Weighted clusters for the spin-1/2 ring-exchange model on the face-centred cubic lattice, K = 0.05

Spins 1/2 sit on the infinite face-centred cubic lattice. Its 3D cell has one site (A), and A(1,0,0) is A shifted by (1,0,0) cells. Each cell's six bonds are equivalent, with J = 1: A–A(1,0,0), A–A(0,1,0), A–A(0,0,1), A–A(1,−1,0), A–A(1,0,1), A–A(0,1,1).
H = Σ J Sᵢ·Sⱼ + K Σ R counts each bond once, with K = 0.05 and ħ = 1. Each cell has a term R on the rings A–A(0,0,1)–A(1,−1,1)–A(1,−1,0), A–A(0,1,0)–A(1,1,1)–A(1,0,1) and A–A(0,1,1)–A(1,1,1)–A(1,0,0). It is the cyclic permutation of the four spins plus its inverse. Bound the ground-state energy per site, e.

Bounds are rounded outwards (lower ones down, upper ones up), and a tiny safety margin can shift even round values. Gaps and percentages come from the printed numbers.

Let c be the mean of ⟨S·S⟩ over the bonds and r that of ⟨R⟩ over the rings. Then e = 6c + 0.15 r. One bond has S·S = −3/4, 1/4 at total spin 0, 1, with levels −0.75, 0.25. R lies between −2 and 2. Term by term, e ≥ −6 × 0.75 − 3 × 0.1 = −4.8000.

Any state bounds e from above. These repeat a unit along the given cell vectors, perhaps with commuting or disjoint gates on top, so that interval arithmetic can evaluate them on the infinite lattice.
optimized unit | repeated by | e ≤
four unentangled spins | (1,1,1) (1,0,2) (1,−1,−1) | −0.5 + 10⁻⁶
one 8-site cluster | (2,0,0) (1,0,2) (1,−2,0) | −0.6072
one 8-site cluster joined by two 4-site gates | (2,0,0) (1,0,2) (1,−2,0) | −0.6683

For Anderson's cluster bound, spread one cell's total couplings, 6 for c and 0.15 for r, over the matching terms in a cluster, to make an operator W. Averaged over its symmetry copies, ⟨W⟩ = e in the ground state, so e ≥ λ for its lowest eigenvalue λ. The weights can be tuned, and other terms added with weights that cancel over equivalent places, since neither changes that average. These are six of 39 clusters tried with tuned weights, each the best trade-off of bound and simplicity in its size range, except II, picked as a weaker contrast:
I, a triangle with three of its 22 neighbours: A, A(1,0,0), A(0,0,−1), A(0,1,0), A(1,−1,0), A(1,−1,−1)
II, a square with two of its 26 neighbours: A, A(1,0,0), A(1,1,1), A(0,1,1), A(0,1,0), A(1,0,1)
III, a triangle with five of its 22 neighbours: A, A(1,0,0), A(0,0,−1), A(0,1,0), A(0,−1,−1), A(1,−1,0), A(1,−1,−1), A(−1,0,−1)
IV, A with ten of its twelve neighbours: A, A(0,1,1), A(0,−1,−1), A(0,−1,0), A(0,0,1), A(−1,1,0), A(−1,0,−1), A(0,1,0), A(0,0,−1), A(1,−1,0), A(1,0,1)
V, A with its twelve neighbours: A, A(1,0,0), A(−1,0,0), A(0,1,0), A(0,−1,0), A(0,0,1), A(0,0,−1), A(1,−1,0), A(−1,1,0), A(1,0,1), A(−1,0,−1), A(0,1,1), A(0,−1,−1)
VI, A with its twelve neighbours and three further sites: A, A(−1,0,0), A(0,1,1), A(0,−1,−1), A(0,−1,0), A(0,0,1), A(−1,1,0), A(−1,0,−1), A(1,0,0), A(0,1,0), A(0,0,−1), A(1,−1,0), A(1,0,1), A(−1,1,1), A(−1,−1,−1), A(−2,0,0)

The table has certified lower bounds on e, with the number of free weights in brackets. The gap is from a row's best bound to the best trial state's energy, relative to 0.7058, that state's depth below the infinite-temperature energy 0.0375.
cluster | sites | bonds | equal weights | tuned weights | added pair terms | added four-site terms | gap | seconds
I | 6 | 11 | −1.6077 | −1.4254 (6) | none free | −1.2999 (16) | 89% | <0.1
II | 6 | 12 | −1.8001 | none free | none free | none free | 160% | <0.1
III | 8 | 18 | −1.3632 | −1.2512 (7) | −1.2485 (10) | −1.1085 (48) | 62% | 0.3
IV | 11 | 26 | −1.3716 | −1.1455 (4) | −1.1351 (8) | −1.0256 (96) | 51% | 3
V | 13 | 36 | −1.0949 | −0.9934 (1) | none free | −0.9788 (4) | 44% | 1
VI | 16 | 45 | −1.1636 | −0.9573 (19) | −0.9383 (41) | not run | 38% | 37
On VI, tuned weights close 42% of the gap from −1.1636 and added pair terms 3.8%.

Number the sites of V from 1 to 13. Each row's terms share its weight evenly.
for | terms | equal weight | mean in a ground state of that W | tuned weight
c | 1–2, 1–3, 1–4, 1–5, 1–6, 1–7, 1–8, 1–9, 1–10, 1–11, 1–12, 1–13 | 2 | −0.083 | 3.57
c | 2–4, 2–7, 2–8, 2–10, 3–5, 3–6, 3–9, 3–11, 4–7, 4–9, 4–12, 5–6, 5–8, 5–13, 6–10, 6–12, 7–11, 7–13, 8–10, 8–13, 9–11, 9–12, 10–12, 11–13 | 4 | −0.202 | 2.43
r | 3–9–12–6, 4–12–10–2, 5–6–10–8, 11–3–5–13, 11–9–4–7, 13–7–2–8 | 0.15 | −0.805 | 0.15
Equal weights let c be −0.202 on 2–4 but −0.083 on the equivalent 1–2. Tuning gives these two terms the weights 0.10 and 0.30, and both means become −0.143 in a mixture of the tuned W's lowest states. For total Sᶻ = 1/2, 3/2, 5/2, 7/2, 9/2, W's lowest levels are −0.9935, −0.9935, −0.9931, −0.7404, −0.4387, and no other sector goes below the least of them. With these rounded weights, interval Cholesky factorization proves W ≥ −0.9936, so e ≥ −0.9936. The table's −0.9934 comes from a separate certificate, with the weights tuned to seven decimals.

The best lower bound is the table's entry for VI with added pair terms, whose certificate isn't printed. So −0.9383 ≤ e ≤ −0.6683, which is 0.1683 to 0.4383 below the unentangled state's −0.5. Diagonalizing 15 sites with periods (2,1,2) (2,−2,−1) (1,1,−1) gives an uncertified −0.5782, which the upper bound rules out for the infinite lattice.
uncertified mean | optimum of cluster VI | best trial state | difference × coefficient in e
c | −0.1394 | −0.1074 | 0.1920
r | −0.6797 | −0.1589 | 0.0781
The last column adds up to 0.2701, which differs from cluster VI's gap of 0.2700 owing to rounding.

Retuning cluster V, without added terms, at other values of K gives these bounds, beside its uncertified means:
K | e ≥ | c | r
−0.55 | −3.0559 | −0.14 | 1.36
−0.35 | −2.2437 | −0.14 | 1.35
−0.15 | −1.4356 | −0.14 | 1.34
0.25 | −1.5441 | −0.14 | −0.93
0.45 | −2.1441 | −0.12 | −1.06
0.85 | −3.4287 | −0.11 | −1.08
Used as a trial state at another K, the original ground state has energy e + (3r)(K − 0.05), which can't be below that row's bound. Since e ≤ −0.6683, K = 0.85 gives r ≥ (−3.4287 + 0.6683)/2.4 ≥ −1.151 and K = −0.15 gives r ≤ (−1.4356 + 0.6683)/(−0.6) ≤ 1.279.